Gap at charge neutrality of a Dirac cone in a rectangular superlattice with plane group pm

In the infinite plane, H = σ·p + U + mσz with p = −i∇ and

U = 0.3 C₂
m = 0.3 − 0.2 C₁ + 0.3 C₃
C₁ = cos y
C₂ = sin y
C₃ = cos x cos y

The coordinates are the phases of the reciprocal basis vectors b₁ and b₂, the second anticlockwise of the first, and energies are in units of ħ|b₁| times the cone's velocity. Reciprocal vectors G = (h, j) have integer entries, and |G|² = h² + 1.5j². Number the bands in order as …, −1, 1, …, continuing from the bare cones. Bound Δ = min E₁(k) − max E₋₁(k).

Bounds, including those on ‖W‖ and |k| below, are rounded outwards (lower ones down, upper ones up). Percentages and bounds on Δ come from the printed numbers.

Subdivision bounds the two entries of W = U + mσz: −0.29 ≤ 0.3 − 0.2 C₁ + 0.3 C₂ + 0.3 C₃ ≤ 0.89 and −0.89 ≤ −0.3 + 0.2 C₁ + 0.3 C₂ − 0.3 C₃ ≤ 0.29. So ‖W‖ ≤ 0.89.

H has no lowest level, so a truncated matrix A gives no bound by itself. In the window |E| < 0.77, and for |k| ≤ 0.791, an omitted wave keeps a margin d = |G| − 0.791 − 0.89 − 0.77. If every d is positive, the omitted block of H − E has an inverse between ±1/d, even while W is being switched on. So by the Schur complement, with N states kept, bands −1 and 1 lie between levels N/2 and N/2 + 1 of A − R and the same levels of A + R, where R = Σ W|p⟩⟨p|W/d over the omitted states. A bound counts only if it falls inside the window. Where a coarse search puts the edges:

states | least d | E₋₁ at (0, 0), in A | certified | E₁ at (0, 0), in A | certified
18 | (√4 − 0.791) − 1.66 ≈ −0.45 | −0.2744 | no bound | 0.2744 | no bound
42 | (√9 − 0.791) − 1.66 ≈ 0.55 | −0.27439 | [−0.27449, −0.27430] | 0.27439 | [0.27430, 0.27449]

The lattice's symmetries, with the spin turned to match and time reversed for each reflection, leave 1/2 of the zone, a quadrilateral with corners X = (1/2, 0), X′ = (−1/2, 0), S = (1/2, 1/2) and S′ = (−1/2, 1/2).

k | bare cones | E₋₁ | E₁
(0, 0) | 0, 0 | [−0.275, −0.274] | [0.274, 0.275]
X | −0.50, 0.50 | [−0.504, −0.503] | [0.503, 0.504]
(0, 1/2) | −0.61, 0.61 | [−0.561, −0.559] | [0.559, 0.561]
S | −0.79, 0.79 | [−0.638, −0.635] | [0.635, 0.638]

A is affine in k. On a triangle, the top Ritz value of A + R in the centre's states up to band −1 is convex, and so greatest at a corner. Six triangles give E₋₁ ≤ −0.229:

corners | top Ritz value there
(0, 0), X′, (0, 1/4) | −0.233, −0.480, −0.312
(0, 1/4), X′, S′ | −0.321, −0.452, −0.583
(1/4, 0), (0, 0), (1/4, 1/8) | −0.318, −0.229, −0.339
(1/4, 1/8), (0, 0), (0, 1/4) | −0.322, −0.231, −0.364
X, (1/4, 0), (1/4, 1/8) | −0.486, −0.323, −0.339
X, S, S′ | −0.241, −0.549, −0.441

For E₁, add to A − R a large multiple of the projector on the centre's states up to band −1. By its rank, the least eigenvalue is still at most the level that bounds E₁. That is concave, and so least at a corner. Six triangles give E₁ ≥ 0.228:

corners | least eigenvalue there
(0, 0), X′, (0, 1/4) | 0.232, 0.479, 0.311
(0, 1/4), X′, S′ | 0.320, 0.451, 0.582
(1/4, 0), (0, 0), (1/4, 1/8) | 0.317, 0.228, 0.339
(1/4, 1/8), (0, 0), (0, 1/4) | 0.321, 0.231, 0.364
X, (1/4, 0), (1/4, 1/8) | 0.486, 0.323, 0.339
X, S, S′ | 0.238, 0.547, 0.435

Conversely, E₋₁ ≥ −0.27079 at (3/64, 0), found by the bisection below, and E₁ ≤ 0.27079 there too, so Δ ≤ 0.54158. The slack is the distance to that, as a share of its size. Now bisect the worst cell repeatedly, each half keeping its parent's bound if that is better.

triangles | max E₋₁ ≤ | min E₁ ≥ | Δ ≥ | slack | time
6 + 6 | −0.229 | 0.228 | 0.457 | 16% | 62 ms
24 + 24 | −0.2684 | 0.2683 | 0.5367 | 0.90% | 0.3 s
100 + 100 | −0.27060 | 0.27060 | 0.54120 | 0.070% | 1.1 s

So 0.54120 ≤ Δ ≤ 0.54158. Discarding the cells whose bounds rule them out puts the maximum within 0.033 of (3/64, 0) and the minimum within 0.033 of (3/64, 0), up to symmetry.